Cutting [16]annulene into fragments: lower bounds in the Hubbard model

The molecule is C₁₆H₁₆, with the SMILES C1=CC=CC=CC=CC=CC=CC=CC=C1. Its 16 carbons, numbered in that order, have one π orbital each, and the 16 bonds are 1–2–…–16 and 1–16. The Hamiltonian is H = −t Σ hᵢⱼ + U Σ nᵢ↑nᵢ↓, where hᵢⱼ = Σσ (c†ᵢσ cⱼσ + h.c.) hops along a bond. Here t = 1 and U = 4, so energies are in units of t.

We bound E₀, the lowest energy of this finite lattice model with 16 π electrons, using interacting pieces of at most four atoms.

Bounds are rounded outwards (lower ones down, upper ones up). Gaps and percentages come from the printed numbers.

From above, the best determinant found, which breaks spin symmetry with |n↑ − n↓| up to 0.77, gives −7.505 and a matrix-product state of bond dimension 200 gives E₀ ≤ −9.212, with a hopping energy of −15.6. For a lower bound, put xᵢ = nᵢ − 1 and qᵢ = xᵢ²/2. Since Σxᵢ = 0, the on-site terms equal 4Σqᵢ. If H is cut into pieces, E₀ is at least the sum of their lowest eigenvalues, each taken over all electron numbers N and spins S (Anderson's bound).

Start with the stars (an atom and its neighbours). Each term is shared equally among those of the 16 pieces that contain it. Like pieces share a row.

piece | how many | N, S | energy ≥
−(1/2)(h₁₂ + h₂₃) + (4/3)(q₁ + q₂ + q₃) | 16 | 3, 1/2 | −0.79311

So E₀ ≥ −16×0.79311 = −12.68976. The pieces' ground states disagree: ⟨q₁⟩ is 0.087 in {1, 2, 3} but 0.143 in {1, 2, 16} (the symmetry-averaged trial state has 0.100). Moving a little of a term to the piece where it contributes the higher energy raises the sum.

The next table tunes the shares, then adds a free-electron piece that spans the whole graph (its minimum is −Σ|one-electron levels|), and then lets overlapping pieces trade terms Sᵢ·Sⱼ, xᵢxⱼ and longer hops that cancel in the sum.

pieces | how many | atoms in each | equal | tuned | free piece | trades | gap/hopping energy | seconds
bonds | 16 | 2 | −19.78 | −19.78 | −16.56 | −16.56 | 47% | 0.1
stars | 16 | 3 | −12.69 | −11.54 | −11.54 | −11.54 | 15% | 0.4
connected sets of four | 16 | 4 | −12.52 | −10.89 | −10.89 | −10.29 | 6.9% | 0.6

For the connected sets of four, the three steps remove 49%, 0% and 18% of the equal shares' gap.

Here is a whole certificate on the connected sets of four, with the shares from the column “trades” rounded. Copies are images under the symmetries of H. A piece's slack is its mean in the symmetry-averaged trial state less its bound.

piece | copies | N, S | energy ≥ | slack
−0.29(h₁₂ + h₃₄) − 0.06h₁₄ − 0.36h₂₃ − 0.03(q₁ + q₄) + 2.03(q₂ + q₃) − 0.26(x₁x₂ + x₃x₄) + 0.52x₂x₃ − 0.06(S₁·S₂ + S₃·S₄) + 0.12S₂·S₃ | 16 | 4, 0 | −0.554 | 0.048
−0.06(h₁₂ + h₁,₁₆ + h₂₃ + h₃₄ + h₄₅ + h₅₆ + h₆₇ + h₇₈ + h₈₉ + h₉,₁₀ + h₁₀,₁₁ + h₁₁,₁₂ + h₁₂,₁₃ + h₁₃,₁₄ + h₁₄,₁₅ + h₁₅,₁₆) + 0.06(h₁₄ + h₁,₁₄ + h₂₅ + h₂,₁₅ + h₃₆ + h₃,₁₆ + h₄₇ + h₅₈ + h₆₉ + h₇,₁₀ + h₈,₁₁ + h₉,₁₂ + h₁₀,₁₃ + h₁₁,₁₄ + h₁₂,₁₅ + h₁₃,₁₆) | 1 | free | −1.566 | 0.445

So E₀ ≥ −16×0.554 − 1.566 = −10.430. The slacks of all copies add up to 1.213, which is this certificate's gap up to rounding, and 63% of that lies in the piece on {1, 2, 3, 4} and its images. The best entry in the table of all the cuts gives −10.29 ≤ E₀ ≤ −9.212.